Entropy of a five-state model with exclusions up to second neighbours on the square lattice

Each site of the infinite square lattice is in one of the states a, b, c, d, e. Horizontal, vertical and diagonal neighbours may not form the pairs ae, bd, cc, ce, dd, de or ee, in either order. All allowed configurations have weight 1. Bound κ = lim Z^(1/N), where Z sums these weights on a rectangle of N sites with free boundaries. The entropy per site is ln κ.

Bounds are rounded outwards (lower ones down, upper ones up), and the gaps between them come from the printed numbers.

Let λₙ and μₙ be the growth factors of Z per row on an open strip and on a cylinder, with rows of n sites. Building Z column by column instead uses a matrix S that is symmetric, because the weights are mirror symmetric. Rayleigh's principle for S, with half of a strip as trial vector, gives κ^(n−m) ≥ λₙ/λₘ for odd m < n, and tr Sⁿ gives κⁿ ≤ μₙ for even n (Calkin–Wilf).

Each growth factor is the top eigenvalue of a transfer matrix T. Rows equivalent under spatial symmetry form one class, as do those joined by a slash, which continue alike. Entry (i, j) sums the weights of all rows of class j that can follow one of class i. Rows that are forbidden, or that nothing can follow, are left out.

Strip of 1, on a, b, c, d, e: T = [1 1 1 1 0; 1 1 1 0 1; 1 1 0 1 0; 1 0 1 0 0; 0 1 0 0 0] maps (46, 42, 35, 25, 13) to (148, 136, 113, 81, 42), so 148/46 ≤ λ₁ ≤ 81/25. Numerically, λ₁ ≈ 3.2287.
Strip of 2, on aa, ab, ac, ad, bb, bc, be, cd: T = [1 2 2 2 1 2 0 2; 1 2 2 0 1 2 0 0; 1 2 0 2 1 0 0 0; 1 0 2 0 0 0 0 0; 1 2 2 0 1 2 2 0; 1 2 0 0 1 0 0 0; 0 0 0 0 1 0 0 0; 1 0 0 0 0 0 0 0] maps (47, 41, 29, 15, 42, 25, 6, 7) to (323, 279, 201, 105, 291, 171, 42, 47), so 47/7 ≤ λ₂ ≤ 42/6. Numerically, λ₂ ≈ 6.8713. Closing it changes nothing, so μ₂ = λ₂.
Cylinder of 3, on aaa, aab/abb, aac, aad, abc/bbc, acd, bbb, bbe: T = [1 6 3 3 9 6 1 0; 1 6 3 0 9 0 1 0; 1 6 0 3 0 0 1 0; 1 0 3 0 0 0 0 0; 1 6 0 0 0 0 1 0; 1 0 0 0 0 0 0 0; 1 6 3 0 9 0 1 3; 0 0 0 0 0 0 1 0] maps (295, 276, 162, 53, 151, 20, 280, 19) to (4355, 4076, 2390, 781, 2231, 295, 4133, 280), so 781/53 ≤ μ₃ ≤ 2231/151. Numerically, μ₃ ≈ 14.767.

Each eigenvalue lies between a Rayleigh quotient and the largest ratio (Tv)ᵢ/vᵢ of a positive vector (Collatz–Wielandt), and what follows uses those enclosures unrounded, or the exact values. The table takes the best m, and gives the least gap so far in ln κ over the entropy, Δ ≈ 0.906 per site. The time at n = 5 includes finding μ₅.
n | m | κ ≥ | κ ≤ | gap/Δ | time
2 | 1 | 2.1281 | 2.6214 | 23% | <0.01 s
3 | 1 | 2.3176 | – | 14% | <0.01 s
4 | 3 | 2.4498 | 2.4806 | 1.4% | <0.01 s
5 | 3 | 2.4649 | – | 0.70% | 0.02 s
6 | 5 | 2.4710 | 2.4745 | 0.16% | 0.2 s
7 | 5 | 2.4729 | – | 0.071% | 0.4 s
8 | 7 | 2.47340 | 2.47393 | 0.024% | 11 s

Parity matters here: λ₃/λ₂ = 2.524 exceeds κ and μ₃^(1/3) = 2.453 is below κ. The trial vector may also weight the states a, b, c, d, e along each side of the strip: (4, 4, 2, 1, 0) lifts √(λ₃/λ₁) from 2.3176 to 2.4703, and (5, 5, 3, 1, 0) lifts √(λ₅/λ₃) from 2.46496 to 2.47382.

Altogether 2.47382 ≤ κ ≤ 2.47393, so 0.905763 ≤ ln κ ≤ 0.905808. With activities exp(∓0.05) for state a, μ₈ gives κ ≤ 2.41927 and κ ≤ 2.53149. By convexity, with κ ≥ 2.47382, its share ρ of the sites obeys 0.445 ≤ ρ ≤ 0.461.